Freezing one spin at a time: a lower bound for a seven-site cluster with 17 bonds in the Hubbard model

The seven sites have one orbital each, and the 17 bonds are 1–2–…–7, 1–4, 1–6, 1–7, 2–5, 2–6, 2–7, 3–6, 3–7, 4–6, 4–7 and 5–7. The Hamiltonian is H = −t Σ hᵢⱼ + U Σ nᵢ↑nᵢ↓, where hᵢⱼ = Σσ (c†ᵢσ cⱼσ + h.c.) hops along a bond. Here t = 1 and U = 8, so energies are in units of t.

We bound E₀, the lowest energy of this finite lattice model with four electrons, from below using only 7×7 matrices.

Bounds are rounded outwards (lower ones down, upper ones up), unless marked “about”. Gaps and percentages come from the printed numbers.

The one-electron levels are −4.959, 0 (three times), 1, 1.443 and 2.516, so four free electrons leave an open shell, with two in the three orbitals at 0. Minimizing the one-body part and the interaction separately gives about −9.92. From above, the best determinant found, with Sᶻ = 1, gives −7.570 and a Lanczos vector of spin 1 over 441 determinants gives E₀ ≤ −8.166, a correlation energy of 0.596.

Every multiplet has a state with two electrons of each spin. Write H = H↑ + H↓, where H↑ has the up spins' one-body terms and half of the interaction. The down electrons don't move in H↑ (a Falicov–Kimball model), so its minimum is found by freezing them on two sites, raising those by 4, and filling the lowest two levels. H↓ has the same minimum. There are 21 patterns, in 6 symmetry classes, and all were bounded in interval arithmetic in <0.01 s. A bond is cut if just one of its ends holds a frozen electron.

frozen on | equivalent patterns | bonds cut | moving electrons there | energy ≥
{1, 3} | 3 | 8 | 0.09 | −4.4029
{1, 2} | 6 | 7 | 0.09 | −4.3487
{1, 6} | 6 | 8 | not unique | −4.1859
{2, 4} | 1 | 10 | not unique | −4.1826
{2, 6} | 4 | 9 | not unique | −4.0812
{6, 7} | 1 | 10 | not unique | −3.8897

With {1, 3} frozen, the filled levels are −4.403 and 0, and the next is 0.679. Before rounding, the filled levels add up to the table's first energy, so E₀ ≥ 2×(−4.4029) = −8.8058. That closes 64% of the distance from −9.92 to the upper bound and leaves 107% of the correlation energy.

Nothing yet makes the frozen and the moving electrons share one density, as the two spins do at Sᶻ = 0 in any multiplet. Adding Σ wᵢ(nᵢ↑ − nᵢ↓) to H↑ and subtracting it from H↓ leaves H unchanged, and keeps the halves mirror images. A moving electron now pays wᵢ and a frozen one −wᵢ. The table gives mean densities per spin and site for the pattern above, each rounded on its own, and tuned values of w, with w₁ = 0.

equivalent sites | frozen | moving | trial state | w
1, 3, 5 | 2/3 | 0.08 | 0.42 | 0
2, 4 | 0 | 0.66 | 0.16 | 0.03
6, 7 | 0 | 0.22 | 0.21 | 0.17

lowest patterns now | bonds cut | filled levels' sum ≥ | Σw over the pattern | energy ≥
{1, 2} | 7 | −4.2659 | 0.03 | −4.2959
{1, 6} | 8 | −4.1215 | 0.17 | −4.2915
{1, 3} | 8 | −4.2891 | 0 | −4.2891
{2, 6} | 9 | −4.0169 | 0.2 | −4.2169
{6, 7} | 10 | −3.8488 | 0.34 | −4.1888
{2, 4} | 10 | −4.0966 | 0.06 | −4.1566

So E₀ ≥ 2×(−4.2959) = −8.5918, and the gap shrinks by 33%, to 71% of the correlation energy. For other U and electron numbers N the same steps give:

U | N | a lowest pattern at w = 0 | bonds cut | E₀ ≥ | with tuned w | E₀ ≤ (determinant)
−4 | 4 | {2, 4} | 10 | −15.322 | −14.916 | −13.977
0.5 | 4 | {1, 3} | 8 | −9.812 | −9.797 | −9.735
2 | 4 | {1, 3} | 8 | −9.533 | −9.458 | −9.221
4 | 4 | {1, 3} | 8 | −9.233 | −9.093 | −8.603
16 | 4 | {1, 3} | 8 | −8.326 | −8.049 | −6.132
8 | 2 | {1} | 4 | −9.404 | −9.183 | −8.722
8 | 6 | {1, 6, 7} | 10 | −7.161 | −6.749 | −5.054
8 | 8 | {1, 2, 6, 7} | 9 | 0.925 | 1.917 | 3.025
8 | 10 | {1, 2, 3, 4, 6} | 8 | 17.118 | 17.295 | 18.438